Weighted Anderson clusters for a spin-(½, ½, 3/2, 3/2) Heisenberg strip with four sites, one square and one pendant spin per cell

Each cell n ∈ ℤ has spins aₙ, bₙ, cₙ and dₙ of lengths ½, ½, 3/2 and 3/2 (ħ = 1), and

H = Σₙ [aₙ·bₙ + aₙ·cₙ + aₙ·dₙ + cₙ·aₙ₊₁ + dₙ·aₙ₊₁].

Bound the ground-state energy per cell, e, by sharing each coupling among its copies in a finite cluster, equally and then optimally.

Gaps and percentage ranges come from the printed, rounded bounds, and the ranges are rounded outwards (lower ends down, upper ends up). A tiny safety margin can put a bound just below a level that is a round number.

If the translates of K add up to H, then e is at least K's lowest level. All bounds are verified and rounded outwards. On the consecutive sites c₁, d₁, a₂, b₂, c₂, d₂, a₃ (written c₁…a₃), equal shares give

K = a₂·b₂ + a₂·c₂ + a₂·d₂ + (1/2) (c₁·a₂ + c₂·a₃ + d₁·a₂ + d₂·a₃).

The lowest sectors of K begin at −3.242 for total spin 5/2 (78 multiplets), −3.455 for 7/2 (62), −3.676 for 9/2 (38) and −3.903 for 11/2 (18). So e ≥ −3.903.

The lowest multiplet has ⟨c₁·a₂⟩ = −0.76 and ⟨c₂·a₃⟩ = −1.00; ⟨d₁·a₂⟩ = −0.76 and ⟨d₂·a₃⟩ = −1.00. To first order, moving part of a positive coupling to a copy with a higher mean raises the level. Optimizing and rounding gives

K = a₂·b₂ + a₂·c₂ + a₂·d₂ + c₁·a₂ + d₁·a₂.

The lowest sectors of K begin at −2.750 for total spin 7/2, −3.250 for 9/2, −3.75000 for 11/2 and −3.75000 for 13/2. So e ≥ −3.75001. These shares leave a₃ out altogether.

Matrix-product states of bond dimension χ give e ≤ −3.642 (χ = 2) and −3.733 (χ = 4 to 48). For 9 of the 15 clusters tried, picked by their results, the table has the lower bound with equal shares, that level's total spin, and the bound with optimized shares. A gap is the distance to −3.733 as a fraction of |e| ≈ 3.733.

cluster | spins | states | equal shares | total spin | gap | optimized | gap | time
a₁…a₂ | 5 | 128 | −4.241 | 5/2 | 14% | −4.241 | 14% | 0.03 s
c₁…d₂ | 6 | 1024 | −3.75001 | 6 | 0.46% | −3.75001 | 0.46% | 0.02 s
a₁…c₂ | 7 | 1024 | −4.072 | 9/2 | 9.1% | −4.069 | 9.0% | 0.07 s
d₁…b₃ | 7 | 1024 | −4.072 | 9/2 | 9.1% | −4.069 | 9.0% | 0.07 s
b₁…d₂ | 7 | 2048 | −3.75001 | degenerate | 0.46% | −3.75001 | 0.46% | 0.02 s
c₁…a₃ | 7 | 2048 | −3.903 | 11/2 | 4.6% | −3.75001 | 0.46% | 0.09 s
a₁…d₂ | 8 | 4096 | −3.891 | 6 | 4.2% | −3.750 | 0.46% | 0.2 s
a₁…a₃ | 9 | 8192 | −3.970 | 11/2 | 6.3% | −3.750 | 0.46% | 0.4 s
a₁…b₃ | 10 | 16384 | −3.951 | 6 | 5.8% | −3.750 | 0.46% | 0.8 s

So −3.750 ≤ e ≤ −3.733. The lower bound comes from the row a₁…d₂, by a separate certificate that is not printed. The cluster a₁…c₂, which cuts c₀·a₁, d₀·a₁ on the left and a₂·d₂, c₂·a₃ on the right, leaves an optimized gap of 0.336, which is 20 times the 0.01701 of b₁…d₂, which cuts a₁·b₁, a₁·c₁, a₁·d₁ on the left and c₂·a₃, d₂·a₃ on the right. On c₁…a₃ optimizing gains 0.15299. With the rest kept equal, reweighting cₙ·aₙ₊₁ alone recovers 22% of the unrounded gain; dₙ·aₙ₊₁ alone, 22% (separate gains need not add up).

On a₁…b₃, the rounded shares below, listed from left to right, prove e ≥ −3.751. This cluster's −3.750 in the table above uses the shares before rounding. At the optimum, some state of the lowest level gives all copies of a term one mean. The means are uncertified.

term | copies' means at equal shares | new shares | common mean at the optimum | trial state
aₙ·bₙ | −0.28, −0.26, −0.28 | 0, 1, 0 | −0.288 | −0.290
aₙ·cₙ | −0.98, −0.86 | 0.01, 0.99 | −0.865 | −0.861
aₙ·dₙ | −0.98, −0.86 | 0.01, 0.99 | −0.865 | −0.861
cₙ·aₙ₊₁ | −0.86, −0.98 | 0.99, 0.01 | −0.865 | −0.861
dₙ·aₙ₊₁ | −0.86, −0.98 | 0.99, 0.01 | −0.865 | −0.861

The classical energy is −3.25, so fluctuations deepen it by 14.8 to 15.4%. Linear spin-wave theory gives −3.7309, above [−3.750, −3.733].

With coupling J on dₙ·aₙ₊₁, the cluster c₁…a₃ has these rounded best shares. The upper bounds use χ ≤ 16.

J | equal-share bound | shares of cₙ·aₙ₊₁ | dₙ·aₙ₊₁ | e ≥ | e ≤
0.25 | −3.310 | 1, 0 | 0.25, 0 | −3.163 | −3.146
0.5 | −3.491 | 1, 0 | 0.5, 0 | −3.344 | −3.327
1.5 | −4.362 | 1, 0 | 1.5, 0 | −4.205 | −4.184
2 | −4.853 | 1, 0 | 2, 0 | −4.695 | −4.671